Rydberg blockade on a king's graph with vacancies (16 atoms), at detuning Δ = 2

16 atoms sit on a square grid of spacing 1 (dots are empty):
  .  1  2  3  .
  4  5  .  6  7
  8  9 10 11 12
  . 13 14 15 16
A radius of 1.6 blockades 38 pairs. No such pair may be doubly excited. In units of half the Rabi frequency, H = −Σ σˣᵢ − Δk on the allowed configurations, where k counts excited atoms and Δ = 2. Bound the lowest energy E₀.

Bounds, including those on Hψ/ψ, ⟨k⟩ and the cliques' levels, are rounded outwards (lower ones down, upper ones up). Widths come from the printed bounds.

Keeping the blockade only inside the cliques {1,2}, {3,6,7}, {4,5,8}, {9,10,13,14}, {11,12,15,16} enlarges the space, which can only lower the energy. Each clique is then a superatom whose drive grows as √size, with lowest level −(2 + √(4 + 4×4))/2 > −3.237, −(2 + √(4 + 4×3))/2 = −3 and −(2 + √(4 + 4×2))/2 > −2.733, so E₀ ≥ −2×3.237 − 2×3 − 2.733 = −15.207.

Off-diagonal elements are ≤ 0, so E₀ ≥ min Hψ/ψ for any ψ > 0 (Barta). The N(k) configurations with k excitations leave at most F(k) atoms free to be excited. Take ψ = 0.95ᵏ. Then Hψ/ψ (last column) is lowest for an excited set that leaves the most free:
k | N | such a set | its free atoms | F | −k/0.95 − 2k − 0.95F ≥
0 | 1 | {} | {1…16} | 16 | −15.2
1 | 16 | {1} | {3,6…16} | 12 | −14.46
2 | 82 | {1,3} | {8…16} | 9 | −14.66
3 | 157 | {1,3,8} | {10,11,12,14,15,16} | 6 | −14.86
4 | 101 | {1,8,14,16} | {3,6,7} | 3 | −15.07
5 | 13 | {1,3,8,10,12} | {} | 0 | −15.27
So this ψ gives E₀ ≥ −15.27. From above, ψ = 1.3ᵏ weights the rows by N×1.69ᵏ ≈ 1, 27.0, 234, 758, 824, 179. The unrounded weights give ⟨k⟩ ≥ 3.440, so E₀ ≤ −(2 + 2/1.3)⟨k⟩ ≤ −12.17.

Now let ψ be any function of k. Barta gives E₀ ≥ −15.01 if every ratio r(k) = ψ(k+1)/ψ(k) has F(k)r(k) ≤ 15.01 − 2k − k/r(k−1). Rounding each down:
  r(0) = 15.01/16 → 0.938
  r(1) = (15.01 − 2 − 1/0.938)/12 → 0.995
  r(2) = (15.01 − 4 − 2/0.995)/9 → 0.999
  r(3) = (15.01 − 6 − 3/0.999)/6 → 1.001
  r(4) = (15.01 − 8 − 4/1.001)/3 → 1.004
and finally 15.01 − 10 − 5/1.004 ≈ 0.030 ≥ 0. This is a tridiagonal eigenproblem with squared off-diagonals (k+1)F(k) = 16, 24, 27, 24, 15. Rayleigh's upper bound replaces F(k) by its mean (k+1)N(k+1)/N(k), giving 16, 2²×82/16 ≈ 20.5, 3²×157/82 ≈ 17.2, 4²×101/157 ≈ 10.3, 5²×13/101 ≈ 3.22.

Barta's and Rayleigh's bounds, each optimized separately, with parameters counted after symmetry and widths relative to the 3.1697 that driving provably gains below −10:
  ψ(k), from the two tridiagonal eigenvalues (5 parameters): [−15.0010, −12.3310], 84%
  a factor per excited atom (16 parameters): [−14.7391, −13.0636], 53%
  × a function of k (20 parameters): [−14.1814, −13.0710], 35%
  × a factor per free atom (35 parameters, 0.2 s): [−13.4428, −13.1506], 9.2%
  × pair factors at distance 2 in the blockade graph (67 parameters, 0.7 s): [−13.3631, −13.1553], 6.6%
  eigenvector (all 370 configurations): [−13.1698, −13.1697]

Eigenvectors also give E₀ ≥ −12.2173 at Δ = 1.75 and −14.1662 at 2.25. By concavity in Δ, the ground state's ⟨k⟩ lies between 4(13.1697 − 12.2173) = 3.8096 and 4(14.1662 − 13.1697) = 3.986.